Certified correlations of the spin-½ Ising–Heisenberg comb with a field along x

Each cell n ∈ ℤ has spins aₙ and bₙ of length ½ (ħ = 1), and

H = Σₙ [aₙ·aₙ₊₁ + 0.5 aᶻₙbᶻₙ − 0.75 (aˣₙ + bˣₙ)].

Bound the mean of O = aᶻₙbᶻₙ, averaged over n, in every ground state, and then other correlations.

Bounds, including those on probabilities, are rounded outwards (lower ones down, upper ones up). Widths and probabilities come from the printed bounds.

The spectrum of O runs from −0.25 to 0.25. A matrix-product state of bond dimension χ = 48 has energy at most U = −0.8616 per cell. A ground state of H is a trial state for H + tΣₙO, so if that operator's energy is at least L(t), then t⟨O⟩ ≥ L(t) − U.

For t = 2, that operator is the sum of the translates of

K = 0.6 a₁·a₂ + 0.4 a₂·a₃ + 0.8 aᶻ₁bᶻ₁ + 1.7 aᶻ₂bᶻ₂ − 0.2 aˣ₁ − 0.5 aˣ₂ − 0.05 aˣ₃ − 0.3 bˣ₁ − 0.45 bˣ₂.

The lowest of the 32 levels of K is −1.1572. So ⟨O⟩ ≥ (−1.158 + 0.8616)/2 ≥ −0.149.

For t = −1, take

K = 0.51 a₁·a₂ + 0.49 a₂·a₃ − 0.17 aᶻ₁bᶻ₁ − 0.33 aᶻ₂bᶻ₂ − 0.12 aˣ₁ − 0.52 aˣ₂ − 0.11 aˣ₃ − 0.32 bˣ₁ − 0.43 bˣ₂.

The lowest of the 32 levels of K is −0.9339. So ⟨O⟩ ≤ (−0.934 + 0.8616)/(−1) ≤ 0.073.

Averaged over translations, any state's density matrix on the consecutive sites a₁, b₁, a₂, b₂, a₃, b₃, a₄ (written a₁…a₄) has equal marginals on its first and last five spins. Minimizing the energy over all such matrices, at round values of t picked with hindsight from the optimization below, gives:

t | L(t) | ⟨O⟩
−2 | −0.968 | ≤ 0.054
−1 | −0.895 | ≤ 0.034
−0.5 | −0.886 | ≤ 0.049
0.5 | −0.922 | ≥ −0.121
1 | −0.968 | ≥ −0.107
2 | −1.112 | ≥ −0.126

With t optimized for each side, and shown rounded, the interval closes as follows. Each row rests on separate certificates, which are not printed. Widths are fractions of the operator's spectral range.

best cluster tried of each length, by L(0) | L(0) | best t (lower, upper) | ⟨O⟩ | width | time
a₁b₁a₂ | −1.135 | 4.5, −3.22 | −0.206 to 0.157 | 73% | 0.05 s
a₁…b₂ | −1.132 | 3.66, −3.26 | −0.189 to 0.141 | 66% | 0.04 s
a₁…a₃ | −0.929 | 1.4, −1.3779 | −0.133 to 0.062 | 39% | 0.04 s
a₁…b₃ | −0.929 | 1.39, −1.41 | −0.129 to 0.061 | 38% | 0.1 s
a₁…a₄ | −0.895 | 0.93, −0.95 | −0.106 to 0.033 | 28% | 0.7 s

Without any U, a₁…a₄ allows −0.25 to 0.25; with U = −0.712 (χ = 1), −0.197 to 0.127; with U = −0.849 (χ = 2), −0.118 to 0.045.

The same method bounds other means. The last two columns, from the density matrix that gives L(0) and from the trial state, are uncertified.

operator | spectral range | proved on a₁…a₄ | width | at L(0) | trial state
aₙ·aₙ₊₁ | 1 | −0.501 to −0.330 | 17% | −0.454 | −0.402
aᶻₙbᶻₙ | 0.5 | −0.106 to 0.033 | 28% | −0.036 | −0.039
aˣₙ | 1 | −0.018 to 0.188 | 21% | 0.070 | 0.095
bˣₙ | 1 | 0.430 to 0.5 | 7.0% | 0.494 | 0.492
aˣₙbˣₙ | 0.5 | −0.011 to 0.095 | 21% | 0.034 | 0.047
aʸₙbʸₙ | 0.5 | −0.071 to 0.069 | 28% | −0.002 | 0.002
bˣₙaˣₙ₊₁ | 0.5 | −0.011 to 0.093 | 21% | 0.034 | 0.046
bᶻₙaᶻₙ₊₁ | 0.5 | −0.042 to 0.102 | 29% | 0.029 | 0.028
bʸₙaʸₙ₊₁ | 0.5 | −0.065 to 0.073 | 28% | 0.005 | 0.002

These averages over n have consequences. The spins aₙ and aₙ₊₁ are entangled for at least some n, as −0.33 < −0.25, the limit for separable states, and form a singlet with mean probability 58.0 to 75.1%. The signs of ⟨aᶻₙbᶻₙ⟩, ⟨aˣₙ⟩, ⟨aˣₙbˣₙ⟩, ⟨aʸₙbʸₙ⟩, ⟨bˣₙaˣₙ₊₁⟩, ⟨bᶻₙaᶻₙ₊₁⟩ and ⟨bʸₙaʸₙ₊₁⟩ stay open.